A spin-7 Bose gas with collision energies 6, 6, 2, 2, 7, 7, 0, 6: bounds for all particle numbers

N bosons of spin f = 7 share one spatial mode, so each has 15 states. With n_F the number of pairs of total spin F = 0, 2, 4, 6, 8, 10, 12, 14,
H = 6 n₀ + 6 n₂ + 2 n₄ + 2 n₆ + 7 n₈ + 7 n₁₀ + 6 n₁₄.
Bound the ground-state energy E_N for every N, and the energy per pair e = lim 2E_N/N².

Bounds are rounded outwards (lower ones down, upper ones up), and the certificate's constant and x_F terms down. Gaps and percentages come from the printed numbers, and pair fractions are rounded to sum to 1.

The energy per pair is linear in the fractions x_F of pairs with each F, and any condensate bounds it from above. In one Zeeman state the x_F are squared Clebsch–Gordan coefficients, and the energies are about 6 for |7⟩, 3.111 for |6⟩, 4.837 for |5⟩, 5.267 for |4⟩, 4.382 for |3⟩, 4.121 for |2⟩, 4.515 for |1⟩ and 4.580 for |0⟩. The lowest has x = (0, 0, 0, 0, 0, 0, 13/27, 14/27) and the energy 28/9. Among all superpositions of two Zeeman states, the following have the two lowest interior minima. The state √p |7⟩ + √(1 − p) |3⟩ has at most 6 p² + 4.3821 (1 − p)² + (5846/1725) p(1 − p), which is at most 3.350 at p = 0.384. The state √p |7⟩ + √(1 − p) |4⟩ has 6 p² + (79/15) (1 − p)² + (8/3) p(1 − p), which is 1342/387 ≤ 3.468 at p = 59/129. A search over all 15 amplitudes finds nothing below the best of these, so e ≤ 3.112, with x ≈ (0, 0, 0, 0, 0, 0, 0.481, 0.519).

For k = 1, …, 14, the rank-k multipole's square, N + 2 Σ R_k(F) n_F with the 6j symbol R_k(F) = 15{7 7 F; 7 7 k}, isn't negative. So G_k = Σ R_k(F) x_F ≥ −1/(N − 1), which tends to 0. Minimizing over the x_F under such conditions bounds e from below. Start from e ≥ 0 at x₁₂ = 1, and each time impose the violated one that gains most. Only the closest runners-up are named, and bounds come from the unrounded minima.
1. G₃ = (−18564 x₀ − 12867 x₂ − 2549 x₄ + 6405 x₆ + 7890 x₈ + 81 x₁₀ − 8567 x₁₂ + 8281 x₁₄)/18564 is −0.461 there. Imposing G₃ ≥ 0 gives e ≥ 1.144, at x₆ ≈ 0.5722 and x₁₂ ≈ 0.4278. In its place, G₄ (which was −0.18) would give 0.913 and G₂ (which was −0.27) would give 0.688.
2. G₄ ≈ x₀ + 0.5079 x₂ − 0.1959 x₄ − 0.4307 x₆ + 0.0043 x₈ + 0.3929 x₁₀ − 0.1796 x₁₂ + 0.2583 x₁₄ is −0.323 there. Imposing G₄ ≥ 0 gives e ≥ 2.826, at x₆ ≈ 0.067, x₁₂ ≈ 0.484 and x₁₄ ≈ 0.449. In its place, G₁ (which was −0.19) would give 1.581, G₁₀ (which was −0.18) would give 1.562 and G₇ (which was −0.055) would give 1.460.
3. G₁₀ ≈ x₀ − 0.5065 x₂ + 0.3929 x₄ − 0.3331 x₆ + 0.2083 x₈ + 0.2637 x₁₀ + 0.0296 x₁₂ + 0.0003 x₁₄ is −0.0079 there. Imposing G₁₀ ≥ 0 gives e ≥ 2.839, at x₄ ≈ 0.017, x₆ ≈ 0.063, x₁₂ ≈ 0.473 and x₁₄ ≈ 0.447.
4. G₁₁ ≈ −x₀ + 0.4559 x₂ − 0.2299 x₄ − 0.0426 x₆ + 0.3713 x₈ + 0.1123 x₁₀ + 0.0069 x₁₂ + 5×10⁻⁵ x₁₄ is −0.00331 there. Imposing G₁₁ ≥ 0 gives e ≥ 2.851, at x₄ ≈ 0.013, x₆ ≈ 0.062, x₈ ≈ 0.006, x₁₂ ≈ 0.476 and x₁₄ ≈ 0.443.
All 14 now hold. As Σ x_F = 1,
6 x₀ + 6 x₂ + 2 x₄ + 2 x₆ + 7 x₈ + 7 x₁₀ + 6 x₁₄ ≥ 2.8508 + 5.168 G₃ + 3.263 G₄ + 3.254 G₁₀ + 3.396 G₁₁ + 5.1962 x₀ + 5.174 x₂ + 1.6051 x₁₀,
so for every N, 2.8508 N(N − 1) − 15.081 N ≤ 2E_N ≤ (28/9) N(N − 1). This certificate is rounded. The unrounded one, which isn't printed, proves the stronger 2.851.

Unrounded, the best condensate has, for k ≤ 8, G₁ ≈ 0.64, G₂ ≈ 0.22, G₃ ≈ 0.0091, G₄ ≈ 0.047, G₅ ≈ 0.17, G₆ ≈ 0.22, G₇ ≈ 0.18, G₈ ≈ 0.11. With its energy rounded up to 3.112, the excess of 0.2612 over 2.8508 comes from the certificate's terms (multiplier times value in the unrounded state), led by 3.263·0.0474 for G₄ (59%), 5.168·0.00910 for G₃ (18%), 3.254·0.0144 for G₁₀ (18%) and 3.396·0.00335 for G₁₁ (4%). The other 1% is rounding.

Any q of the bosons have at least the q-particle ground energy, so that energy per pair also bounds e. It can be taken for the plain H, or after subtracting the best multiples of the G_k.
q | levels | e ≥, plain | e ≥, with G_k | gap | time
2 | 8 | 0.000 | 2.851 | 21% | 3 ms
3 | 32 | 1.555 | 2.853 | 21% | 0.3 s
4 | 126 | 2.070 | 2.868 | 20% | 0.5 s
Gaps are shares of 13/3 − 3.112, the gain over the mean pair energy. So 2.868 ≤ e ≤ 3.112, with the lower bound from the row q = 4, whose own certificate isn't printed. With the energy capped at that upper bound, the linear program proves that the optimal condensate has x₀ ≤ 0.033 and a spin per boson, √(56 G₁), of 3.87 to 6.01.

At finite N, the bounds on E_N are:
N | ≥ (same certificate) | ≥ (linear program at this N) | ≤ (diagonalization) | ≤ (condensate)
4 | −13.1 | 1.9 | 12.5 | 18.7
5 | −9.2 | 5.2 | 23.4 | 31.2
6 | −2.5 | 14.4 | 37.4 | 46.7
8 | 19.4 | 41.9 | 74.7 | 87.2